Frustrating spins 1/2 and 1 on a 7-site fragment of the face-centred cubic lattice

Sites 1, 5, 6 have spin s = 1/2; sites 2, 3, 4, 7 have spin s = 1. H = Σ J Sᵢ·Sⱼ over 14 bonds:
J = 2 on 1–7
J = 1 on 1–2, 1–3, 1–5, 1–6, 4–5, 4–6
J = x on 1–4, 2–5, 2–7, 3–6, 3–7, 5–7, 6–7
As x rises from 0, bound the first point x* at which the ground state's total spin changes.

Bounds are rounded outwards (lower ones down, upper ones up), and the intercepts and slopes of the states' lines are rounded up. Percentages come from the printed bounds.

Write H = A + xB. For x ≤ 0, Lieb–Mattis applies to the sublattices {1,4} and {2,3,5,6,7}, of spins 1/2 + 1 = 3/2 and 3×1 + 2×1/2 = 4, so S = 5/2. Let E be the lowest energy with S = 5/2, and F that of the other 5 sectors. Certified diagonalization (<0.1 s) gives, at x = 0:
S | multiplets | energy ≥ | slope ⟨B⟩ ≤
1/2 | 30 | −4.178 | 0.879
3/2 | 42 | −4.531 | 2.071
5/2 | 34 | −4.945 | 3.327
7/2 | 18 | −4.075 | 3.231
9/2 | 6 | −2.238 | 3.621
11/2 | 1 | 3.499 | 4.501

Split B into solvable pieces, with S(…) summing spins:
  0.5 S(2,5,7)² ≥ 0.5×(1/2)×(3/2) = 0.375; likewise S(3,6,7)²
  S₁·S₄ ≥ −(1/2)×(1 + 1) = −1
Subtract the squares' s(s+1) terms, 2×2 + 1×0.75 = 4.75. So B ≥ 2×0.375 − 1 − 4.75 = −5. By Weyl, F ≥ −4.531 − 5x while E's state at x = 0 gives E ≤ −4.944 + 3.327x, so x* ≥ 0.413/8.327 ≥ 0.0495.

E and F are concave, so they lie above their chords and below their states' lines ⟨A⟩ + x⟨B⟩. The spin holds while one of E's lines is under F's chords, and has changed once one of F's lines is under E's chords. A coarse scan first finds the spin changed at x = 0.5, so start there.
x = 0.5: E ≥ −4.322 with line −4.023 − 0.596x, and F ≥ −4.808 (S = 3/2) with line −3.656 − 2.301x.
  −4.944 + 3.327x minus F's chord is −0.413 at 0 and 1.5275 at 0.5, so x* ≥ 0.5×0.413/1.9405 ≥ 0.10.
  −3.656 − 2.301x minus E's chord is 1.289 at 0 and −0.4845 at 0.5, so x* ≤ 0.5×1.289/1.7735 ≤ 0.37.
x = 0.2: E ≥ −4.425 with line −4.757 + 1.669x, and F ≥ −4.3 (S = 3/2) with line −4.099 − 0.997x.
  [0, 0.2] is safe: at worst, at 0.2, −4.423 < −4.300.
  −4.757 + 1.669x minus F's chord is −0.1232 at 0.2 and 0.8855 at 0.5, so x* ≥ 0.2 + 0.3×0.1232/1.0087 ≥ 0.236.
  −4.099 − 0.997x minus E's chord is 0.1266 at 0.2 and −0.2755 at 0.5, so x* ≤ 0.2 + 0.3×0.1266/0.4021 ≤ 0.295.
x = 0.32: E ≥ −4.299 with line −4.449 + 0.473x, and F ≥ −4.455 (S = 3/2) with line −3.948 − 1.581x.
  −4.757 + 1.669x minus F's chord is −0.1232 at 0.2 and 0.23208 at 0.32, so x* ≥ 0.2 + 0.12×0.1232/0.35528 ≥ 0.241.
  −3.948 − 1.581x minus E's chord is 0.1608 at 0.2 and −0.15492 at 0.32, so x* ≤ 0.2 + 0.12×0.1608/0.31572 ≤ 0.262.
x = 0.25: E ≥ −4.3543 with line −4.6378 + 1.1345x, and F ≥ −4.3554 (S = 3/2) with line −4.0441 − 1.2448x.
  −4.6378 + 1.1345x minus F's chord is −0.1109 at 0.2 and 0.001225 at 0.25, so x* ≥ 0.2 + 0.05×0.1109/0.112125 ≥ 0.2494.
  −4.0441 − 1.2448x minus E's chord is 0.13194 at 0.2 and −0.001 at 0.25, so x* ≤ 0.2 + 0.05×0.13194/0.13294 ≤ 0.2497.

So 0.2494 ≤ x* ≤ 0.2497. The width is 0.12% of the lower end, and Weyl's bound reached 20% of that end. To first order in x, S = 1/2 would cross at (−4.178 + 4.945)/(3.327 − 0.879) ≈ 0.313. Classical spins start to cant near 0.169. Further diagonalization finds a ground state with S = 3/2 at x = 0.251, 0.5 and 1; S = 1/2 at x = 1.5, 2, 3, 5 and 10.